Consistent marginals for the Kitaev chain in a field

Each cell n ∈ ℤ has two spins ½, with Pauli matrices (Xₙ, Yₙ, Zₙ) and (X′ₙ, Y′ₙ, Z′ₙ), and

H = Σₙ [−XₙX′ₙ − 1.5 Y′ₙYₙ₊₁ − Zₙ − Z′ₙ].

Bound the ground-state energy per cell, e, by requiring a cluster's density matrix to look translation invariant.

Gaps and percentages come from the printed, rounded numbers, unless stated otherwise.

On the consecutive sites 1, 1′, 2, 2′, 3 (written 1…3), sharing each term equally among its copies gives

K = −(1/2) (X₁X′₁ + X₂X′₂ + Z′₁ + Z′₂) − (3/4) (Y′₁Y₂ + Y′₂Y₃) − (1/3) (Z₁ + Z₂ + Z₃),

whose translates add up to H. The sectors of K begin at −2.769102 for even parity of the number of steps down from all spins up and −2.500 for odd. The lowest is a root of 432λ⁴ + 576λ³ − 2316λ² − 1672λ − 41. So e ≥ −2.76911 (bounds are verified and rounded outwards). Averaged over translations, the true state has the same reduced density matrix (marginal) on sites 1, 1′, 2 and on 2, 2′, 3, and minimizing ⟨K⟩ under that condition raises the bound to −2.6660. To see what matters, each row below requires one more operator to have the same mean on all its copies in the cluster. Each was picked for its gain and simplicity, from up to 13 tried at that step.

operator | copies' means in the previous optimal density matrix | e ≥ | part of the full gain so far | lost if only this row is dropped (from unrounded values)
ZₙZ′ₙ | 0.80, 0.62 | −2.7342 | 34% | under 0.1%
Z′ₙZₙ₊₁ | 0.77, 0.91 | −2.7149 | 53% | 7%
Zₙ | 0.86, 0.67, 0.78 | −2.7014 | 66% | 44%
XₙX′ₙ | 0.43, 0.33 | −2.6950 | 72% | 26%
Y′ₙYₙ₊₁ | 0.51, 0.60 | −2.6821 | 84% | 26%
XₙZ′ₙXₙ₊₁ | 0.19, 0.03 | −2.6680 | 98% | 14%

The multipliers of these conditions add terms that cancel between translates. Rounded, they give the certificate

K′ = −0.2 X₁X′₁ − 0.8 X₂X′₂ − 1.35 Y′₁Y₂ − 0.15 Y′₂Y₃ − 1.25 Z₂ + 0.25 Z₃ − 0.5 Z′₁ − 0.5 Z′₂ + 0.3 Z′₁Z₂ − 0.3 Z′₂Z₃ + 0.15 X₁Z′₁X₂ − 0.15 X₂Z′₂X₃.

The multiplier of ZₙZ′ₙ rounds to zero. The sectors of K′ begin at −2.6711 for even parity and −2.6711 for odd. So e ≥ −2.6711. The last row's −2.6680 uses the multipliers before rounding, and the full −2.6660 uses all the conditions, in separate certificates.

Matrix-product states of bond dimension χ give e ≤ −2.6607 (χ = 2), −2.66250 (χ = 4) and −2.66251 (χ = 8 to 32). The best product state found has −2.16667, so the correlation energy is about 0.49584. The table's three lower bounds impose no condition, equal means for the terms of H, and equal marginals. The gap from the third to −2.66251 is given relative to the correlation energy.

best cluster tried of each length | states | no condition | terms of H | marginals | gap | time
1, 1′, 2 | 8 | −2.846 | −2.827 | −2.827 | 33% | 0.03 s
1…2′ | 16 | −2.942 | −2.693 | −2.693 | 6.1% | 0.03 s
1…3 | 32 | −2.76911 | −2.684 | −2.6660 | 0.70% | 0.04 s
1…3′ | 64 | −2.824 | −2.676 | −2.6658 | 0.66% | 0.06 s
1…4 | 128 | −2.738 | −2.674 | −2.66297 | 0.093% | 0.1 s
1…4′ | 256 | −2.775 | −2.6705 | −2.66297 | 0.093% | 0.9 s

Hence −2.66297 ≤ e ≤ −2.66251. The lower bound comes from the marginals on sites 1…4, by a separate certificate that is not printed. On sites 1…4′, operators outside H close 94% of the gap left at −2.6705.

uncertified mean | optimum on 5 spins | on 8 | trial state
XₙX′ₙ | 0.331 | 0.323 | 0.322
Y′ₙYₙ₊₁ | 0.538 | 0.536 | 0.535
Zₙ | 0.765 | 0.768 | 0.769
Z′ₙ | 0.763 | 0.768 | 0.769
ZₙZ′ₙ | 0.694 | 0.695 | 0.695
Z′ₙZₙ₊₁ | 0.872 | 0.877 | 0.878
XₙZ′ₙXₙ₊₁ | 0.073 | 0.081 | 0.084

The optimum has entropy 0.55 bits on sites 1…3 but 0.63 on 1, 1′, 2, a drop that no translation-invariant state can have. On 1…4′ the drop is 0.83 bits.

With coefficient g on O = Zₙ + Z′ₙ, equal marginals within sites 1…4 and freshly optimized trial states with χ ≤ 16 give:

g | e ≥ | e ≤ | product state | gap | ⟨O⟩ at the optimum | in the trial state
−0.25 | −1.773 | −1.761 | −1.542 | 5.5% | 0.637 | 0.675
−0.5 | −1.9916 | −1.9875 | −1.6667 | 1.3% | 1.082 | 1.099
−1 | −2.66297 | −2.66251 | −2.16667 | 0.093% | 1.536 | 1.538
−1.5 | −3.486756 | −3.486691 | −3.000000 | 0.013% | 1.734 | 1.734
−2 | −4.380797 | −4.380783 | −4.000000 | 0.0037% | 1.832 | 1.832